A spin-6 Bose gas with collision energies 6, 6, 8, 4, 0, 8, 1: bounds for all particle numbers

N bosons of spin f = 6 share one spatial mode, so each has 13 states. With n_F the number of pairs of total spin F = 0, 2, 4, 6, 8, 10, 12,
H = 6 n₀ + 6 n₂ + 8 n₄ + 4 n₆ + 8 n₁₀ + n₁₂.
Bound the ground-state energy E_N for every N, and the energy per pair e = lim 2E_N/N².

After allowing for any numerical error, bounds are rounded outwards (lower ones down, upper ones up), and the certificate's constant and x_F terms down. Gaps and percentages come from the printed numbers.

The energy per pair is linear in the fractions x_F of pairs with each F, and any condensate bounds it from above. In one Zeeman state the x_F are squared Clebsch–Gordan coefficients, and the energies are about 1 for |6⟩, 4.348 for |5⟩, 2.424 for |4⟩, 2.999 for |3⟩, 3.935 for |2⟩, 3.935 for |1⟩ and 3.959 for |0⟩. The lowest has x = (0, 0, 0, 0, 0, 0, 1). Among all superpositions of two Zeeman states, the following have the two lowest interior minima. The state √p |5⟩ + √(1 − p) |3⟩ has at most (100/23) p² + 2.9990 (1 − p)² + (3376/3059) p(1 − p), which is at most 2.040 at p = 0.392. The state √p |4⟩ + √(1 − p) |1⟩ has at most (7414/3059) p² + 3.9347 (1 − p)² + 4.3780 p(1 − p), which is at most 2.396 at p = 0.881. A search over all 13 amplitudes finds nothing below the best of these, so e ≤ 1.000, with x ≈ (0, 0, 0, 0, 0, 0, 1.000).

For k = 1, …, 12, the rank-k multipole's square, N + 2 Σ R_k(F) n_F with the 6j symbol R_k(F) = 13{6 6 F; 6 6 k}, isn't negative. So G_k = Σ R_k(F) x_F ≥ −1/(N − 1), which tends to 0. Minimizing over the x_F under such conditions bounds e from below. Start from e ≥ 0 at x₈ = 1, and each time impose the violated one that gains most. Bounds come from the unrounded minima.
1. G₆ = (14212 x₀ − 1938 x₂ − 3800 x₄ + 5253 x₆ − 4710 x₈ + 5797 x₁₀ + 484 x₁₂)/14212 is −0.331 there. Imposing G₆ ≥ 0 gives e ≥ 0.906, at x₈ ≈ 0.093 and x₁₂ ≈ 0.907. In its place, G₅ (which was −0.18) would give 0.657, G₂ (which was −0.48) would give 0.433 and G₁ (which was −0.14) would give 0.142.
All 12 now hold. As Σ x_F = 1,
6 x₀ + 6 x₂ + 8 x₄ + 4 x₆ + 8 x₁₀ + x₁₂ ≥ 0.9066 + 2.74 G₆ + 2.3534 x₀ + 5.467 x₂ + 7.826 x₄ + 2.0806 x₆ + 5.9757 x₁₀,
so for every N, 0.9066 N(N − 1) − 2.74 N ≤ 2E_N ≤ N(N − 1). This certificate is rounded.

Unrounded, the best condensate has, for k ≤ 8, G₁ ≈ 0.86, G₂ ≈ 0.63, G₃ ≈ 0.39, G₄ ≈ 0.21, G₅ ≈ 0.092, G₆ ≈ 0.034, G₇ ≈ 0.010, G₈ ≈ 0.0024. Its excess of 0.0934 over 0.9066 comes from the certificate's terms (multiplier times value in the unrounded state), led by 2.74·0.0341 for G₆ (100%).

Any q of the bosons have at least the q-particle ground energy, so that energy per pair also bounds e. It can be taken for the plain H, or after subtracting the best multiples of the G_k.
q | levels | e ≥, plain | e ≥, with G_k | gap | time
2 | 7 | 0.000 | 0.906 | 3.3% | <1 ms
3 | 25 | 0.924 | 0.983 | 0.59% | 70 ms
4 | 86 | 0.999 | 0.999 | 0.035% | 70 ms
6 | 676 | 0.999 | 0.999 | 0.035% | 0.4 s
Gaps are shares of 353/91 − 1.000, the gain over the mean pair energy. So 0.999 ≤ e ≤ 1.000, with the lower bound from the row q = 4, whose own certificate isn't printed.

At finite N, the bounds on E_N are:
N | ≥ (same certificate) | ≥ (linear program at this N) | ≤ (diagonalization) | ≤ (condensate)
4 | −0.1 | 0.7 | 6.0 | 6.0
5 | 2.2 | 2.2 | 10.0 | 10.0
6 | 5.3 | 5.3 | 15.0 | 15.0
8 | 14.4 | 14.4 | 28.0 | 28.0
9 | 20.3 | 20.3 | 36.0 | 36.0